Handy–Bessis bounds for a superconducting island with Josephson energy 10 sin 2φ − 20 cos 3φ

A superconducting island has H = 4n² + V in units of its charging energy e²/2C, with V = 10 sin 2φ − 20 cos 3φ. The phase φ has period 2π, and n = −i d/dφ counts Cooper pairs, with no cut-off. V has a local minimum of −28.9 at φ ≈ 2.14; a local minimum of −21.1 at φ ≈ −0.110; a local minimum of −11.7 at φ ≈ −2.03; a local maximum of 11.7 at φ ≈ −1.12; a local maximum of 21.1 at φ ≈ −3.03; a local maximum of 28.9 at φ ≈ 1.00. Bound the lowest level, E₀.

Bounds, including derived ones, are rounded outwards (lower ones down, upper ones up). Widths come from the printed numbers.

The lowest state has no node, so cₜ = ∫ψ cos tφ dφ and sₜ = ∫ψ sin tφ dφ are the moments of a positive measure. For a test function h, (H − E)h = R with
  R = −4h″ + (10 sin 2φ − 20 cos 3φ − E)h.
At E = E₀, ∫Rψ dφ = 0. Taking h = cos tφ and sin tφ gives
  −10cₜ₊₃ + [4t² − E]cₜ − 10cₜ₋₃ + 5sₜ₊₂ − 5sₜ₋₂ = 0
  −5cₜ₊₂ + 5cₜ₋₂ − 10sₜ₊₃ + [4t² − E]sₜ − 10sₜ₋₃ = 0
With c₀ = 1, in terms of E, c₁, s₁, c₂, s₂ and s₃,
  c₃ = −0.05E + 0.5s₂
  s₄ = 0.025E + 0.5c₁ + 0.4s₁ − 0.1Es₁ + 0.75s₂
  c₄ = 0.4c₁ − 0.1Ec₁ + 0.5s₁ − c₂ + 0.5s₃
  s₅ = 0.5 − 0.2c₁ + 0.05Ec₁ + 0.75s₁ + 0.5c₂ + 1.6s₂ − 0.1Es₂ − 0.25s₃
  c₅ = (E − 60c₁ + 16s₁ − 4Es₁ + 128c₂ − 8Ec₂ + 30s₂)/80

Their Toeplitz matrix must be positive. Where that fails, some h has R > 0, which the integral above forbids at E₀. At E = −18,
  h = 6.5 + 4 cos φ − 4 sin φ − 2 sin 2φ + cos 3φ
  h″ = −4 cos φ + 4 sin φ + 8 sin 2φ − 9 cos 3φ
  R = 97 + 68 cos φ − 93 sin φ − 40 cos 2φ − 43 sin 2φ − 56 cos 3φ + 20 sin 3φ − 30 cos 4φ + 40 sin 4φ + 25 sin 5φ − 10 cos 6φ
R is positive, with minimum 1.4 at φ ≈ 2.13. As h > 0 too, the local energy E + R/h exceeds E, and E₀ > −18 (Barta).
The table has the best bounds found as more moments are used, each with an exactly checked h. Diagonalization guides the search for E. The interval's width is relative to the first excitation energy, E₁ − E₀ ≈ 5.46.

moments up to | matrix size | E₀ | width | seconds
harmonic 4 | 5 | [−27.0, 20.6] | 8.7 | 0.03
harmonic 6 | 7 | [−16.0, 0.7] | 3.1 | 0.03
harmonic 8 | 9 | [−12.6, −3.1] | 1.7 | 0.05
harmonic 10 | 11 | [−10.94, −10.14] | 0.15 | 0.06
harmonic 12 | 13 | [−10.579, −10.486] | 0.017 | 0.09
harmonic 14 | 15 | [−10.5374, −10.5289] | 0.0016 | 0.1
harmonic 16 | 17 | [−10.53346, −10.53286] | 1.1×10⁻⁴ | 0.2
harmonic 20 | 21 | [−10.5331600, −10.5331583] | 3.1×10⁻⁷ | 0.4

E₀ is concave in the coefficient of cos 3φ in V, with slope ⟨cos 3φ⟩. The same method gives E₀ ≥ −10.7009893 at −20.3 and E₀ ≥ −10.3661695 at −19.7. The chords to E₀ ≤ −10.5331583 at −20 put ⟨cos 3φ⟩ in [0.5566, 0.5595], and diagonalization gives 0.5580.

Perturbation theory about the free island multiplies its lowest state by 1 + h₁ + h₂ + …, with
  h₁ = (−45 sin 2φ + 40 cos 3φ)/72
  h₂ = (93600 sin φ − 2025 cos 4φ − 3744 sin 5φ + 1600 cos 6φ)/41472
Its energy term vanishes at orders 3 and 5. Its partial sums, of the terms as rounded, compare with the best bounds on E₀ as follows.

order | energy term | sum | (sum − nearer bound)/(E₁ − E₀)
0 and 1 | 0 | 0 | 1.9
2 | −625/72 ≈ −8.68 | −8.68 | 0.34
4 | ≈ −7.74 | −16.42 | −1.1
6 | ≈ −7.71 | −24.13 | −2.5

Let E* be the lowest level for V = 5 sin 2φ − 20 cos 3φ. With test functions h,
  R = −4h″ + (5 sin 2φ − 20 cos 3φ − E)h
  −10cₜ₊₃ + [4t² − E]cₜ − 10cₜ₋₃ + 2.5sₜ₊₂ − 2.5sₜ₋₂ = 0
  −2.5cₜ₊₂ + 2.5cₜ₋₂ − 10sₜ₊₃ + [4t² − E]sₜ − 10sₜ₋₃ = 0
  c₃ = −0.05E + 0.25s₂
  s₄ = (E + 20c₁ + 32s₁ − 8Es₁ + 75s₂)/80
  c₄ = 0.4c₁ − 0.1Ec₁ + 0.25s₁ − c₂ + 0.25s₃
At E = −14,
  h = 2.6 − 0.5 sin φ + cos 3φ
  h″ = 0.5 sin φ − 9 cos 3φ
  R = 26.4 − 1.25 cos φ − 11.5 sin φ + 8 sin 2φ − 0.75 cos 3φ + 5 sin 4φ + 2.5 sin 5φ − 10 cos 6φ
R is positive, with minimum 1.2 at φ ≈ 2.14. Also h > 0, so E* > −14.
Moments up to harmonic 20 put E* in [−7.1351583, −7.1351563], and E* − E₀ in [3.3980000, 3.3980037].